Stretching zero-point energy of difluoro(dichloromethyl)silane

Consider the 7 bonds of difluoro(dichloromethyl)silane (SMILES F[SiH](F)C(Cl)Cl), with the dihedral H–C–Si–H near 65°, leaving out all other motion: 1 is Si–F (1.614 Å, a = 1.77 Å⁻¹); 2 is C–Si (1.891 Å, a = 1.51 Å⁻¹); 3 is C–Cl (1.806 Å, a = 1.7 Å⁻¹); 4 is C–Cl (1.794 Å, a = 1.71 Å⁻¹); 5 is Si–F (1.609 Å, a = 1.77 Å⁻¹); 6 is Si–H (1.473 Å, a = 1.46 Å⁻¹); 7 is C–H (1.098 Å, a = 1.98 Å⁻¹). With Δrᵢ a bond's extension and aᵢ its Morse parameter, let xᵢ = aᵢΔrᵢ ∈ ℝ, pᵢ = −i∂/∂xᵢ and yᵢ = 1 − exp(−xᵢ). Wilson's kinetic matrix and B3LYP/def2-SVP force constants, rounded and without couplings under 0.4%, give symmetric matrices g and f. In cm⁻¹, H = p·gp + y·fy, with

p·gp = 4.67(p₁² + p₅²) + 4.58p₂² + 5.45p₃² + 5.52p₄² + 36.9p₆² + 71.1p₇² − (p₁p₂ + p₁p₆ + p₂p₆) − 1.2p₁p₅ − 2.2p₂p₃ − 2.6p₂p₄ − 1.1(p₂p₅ + p₅p₆) − 3.2p₂p₇ − 3.1p₃p₄ − 2.7(p₃p₇ + p₄p₇),
y·fy = 45800y₁² + 32100y₂² + 25800y₃² + 26800y₄² + 46700y₅² + 36700y₆² + 34400y₇² + 1400y₁y₂ + 560(y₁y₃ + y₁y₄) + 1900y₁y₅ + 880y₁y₆ + 2000(y₂y₃ + y₂y₄) + 1300y₂y₅ + 710y₂y₇ + 8100y₃y₄ + 340y₃y₅ + 290y₃y₆ + 750y₃y₇ + 380y₄y₅ + 850(y₄y₇ + y₅y₆).

Bound its lowest eigenvalue E. All claims are about this model, not about experiment.

Bounds, including any figure marked "at least", are rounded outwards (lower ones down, upper ones up); within lower bounds, ε and d·η/2 are rounded up, and the bonds' energies down. The percentages below come from the printed numbers.

Uncoupled, each bond would be a Morse oscillator with energy √(gᵢᵢfᵢᵢ) − gᵢᵢ/4, in all 461.311 + 382.284 + 373.617 + 383.244 + 465.832 + 1154.489 + 1546.143 = 4766.920. Since |2gᵢⱼpᵢpⱼ| ≤ ε(gᵢᵢpᵢ² + gⱼⱼpⱼ²) for ε = |gᵢⱼ|/√(gᵢᵢgⱼⱼ), and likewise for f, paying for the cross terms leaves the shares (0.723, 0.164, 0.427, 0.389, 0.71, 0.88, 0.773) of the gᵢᵢ and (0.932, 0.883, 0.778, 0.782, 0.94, 0.973, 0.962) of the fᵢᵢ. So E ≥ 378.79 + 145.72 + 215.54 + 211.59 + 380.68 + 1068.7 + 1334.88 = 3735.9, and with one quantum in bond 2 the next level is at least 4026.22.

Completing a square with any vector field F(x) gives p·gp ≥ div F − F·g⁻¹F. Take F = N(y − η) for a matrix N with diagonal d, so that div F = Σdᵢ(1 − yᵢ), and put η = f⁻¹d/2. What remains is a quadratic form, and

E ≥ tr N − d·η/2 whenever f − Nᵀg⁻¹N ⪰ 0.

For N = diag(393.5, 192, 249.9, 248.7, 391.8, 1119.2, 1449.3) that matrix has the pivots 11300, 21600, 11100, 11700, 9890, 1670, 4.65, and E ≥ 4044.4 − 26.35. The choice N = √(gf) makes the matrix vanish. Its trace is half the sum of the harmonic frequencies 553.1, 785.8, 816.0, 911.1, 977.6, 2327.5, 3127.6, which before their rounding is at least 4749.35. It has d = (459.94, 370.10, 359.87, 368.62, 464.31, 1163.40, 1563.12) and η = (0.00463, 0.00498, 0.00543, 0.00543, 0.00462, 0.0157, 0.0225), whose unrounded values give d·η/2 ≤ 31.81.

From above, take the product of exp(−bᵢ(1 − mᵢ)xᵢ + bᵢyᵢ), with b = (99.03, 83.72, 68.8, 69.68, 100, 31.54, 22) and means ⟨y⟩ = m = (0.00465, 0.00517, 0.00568, 0.00569, 0.00465, 0.0157, 0.0225). Its energy is 2368.22 (kinetic) + 2367.84 (variances) + 31.99 (m·fm). Ritz's method multiplies it by polynomials in y. Each distance below is to the best opposite bound, 4717.54 or 4717.70, relative to the anharmonic correction 31.81.

method | bound | distance | time
N diagonal | ≥ 4018.05 | 2200% | 50 ms
N on bonds that meet (31 entries) | ≥ 4713.5 | 13% | 50 ms
N full (49 entries) | ≥ 4717.54 | 0.50% | 20 ms
degree 0 (1 function) | ≤ 4768.1 | 159% | 50 ms
degree 2 (36 functions) | ≤ 4721.4 | 12% | 60 ms
degree 4 (330 functions) | ≤ 4718.00 | 1.4% | 70 ms
degree 6 (1716 functions) | ≤ 4717.73 | 0.60% | 100 ms
degree 8 (6435 functions) | ≤ 4717.70 | 0.50% | 300 ms

Temple's inequality cannot start, since 4026.22 is 691 below the trial energy. So 4717.54 ≤ E ≤ 4717.70 for difluoro(dichloromethyl)silane, and the uncoupled value is too high by at least 49.

Forcing some entries of N to zero, and maximizing its trace again, shows what the 5 kinds of pair with the largest |NᵢⱼNⱼᵢ| are worth; the loss is the fall in the lower bound. Couplings are relative to the geometric mean of the diagonal, and the correlation of the y's is the Ritz state's.

pairs | bonds | in g | in f | correlation | loss
(2,4) | C–Si, C–Cl | −0.259 | 0.034 | −0.156 | 97
(2,3) | C–Si, C–Cl | −0.220 | 0.035 | −0.137 | 82
(3,4) | C–Cl, C–Cl | −0.283 | 0.154 | −0.230 | 59
(1,5) | Si–F, Si–F | −0.128 | 0.021 | −0.076 | 52
(2,5) | C–Si, Si–F | −0.119 | 0.017 | −0.071 | 39

For other masses, recalculate the full N, and the Ritz value at degree 8 with b and m adapted to the new g. A deuteron on bond 6 makes g₆₆ = 19.09 and 4394.48 ≤ E ≤ 4394.64. A deuteron on bond 7 makes g₇₇ = 38.34 and 4306.64 ≤ E ≤ 4306.80. In this model deuterium therefore prefers bond 7 (C–H), by at least 87 cm⁻¹.

Gaps and ratios use the printed bounds unless stated. Intermediate decimals and uncertified values are each rounded from full precision. The final lower bound is that of the full N, kept to eight decimals.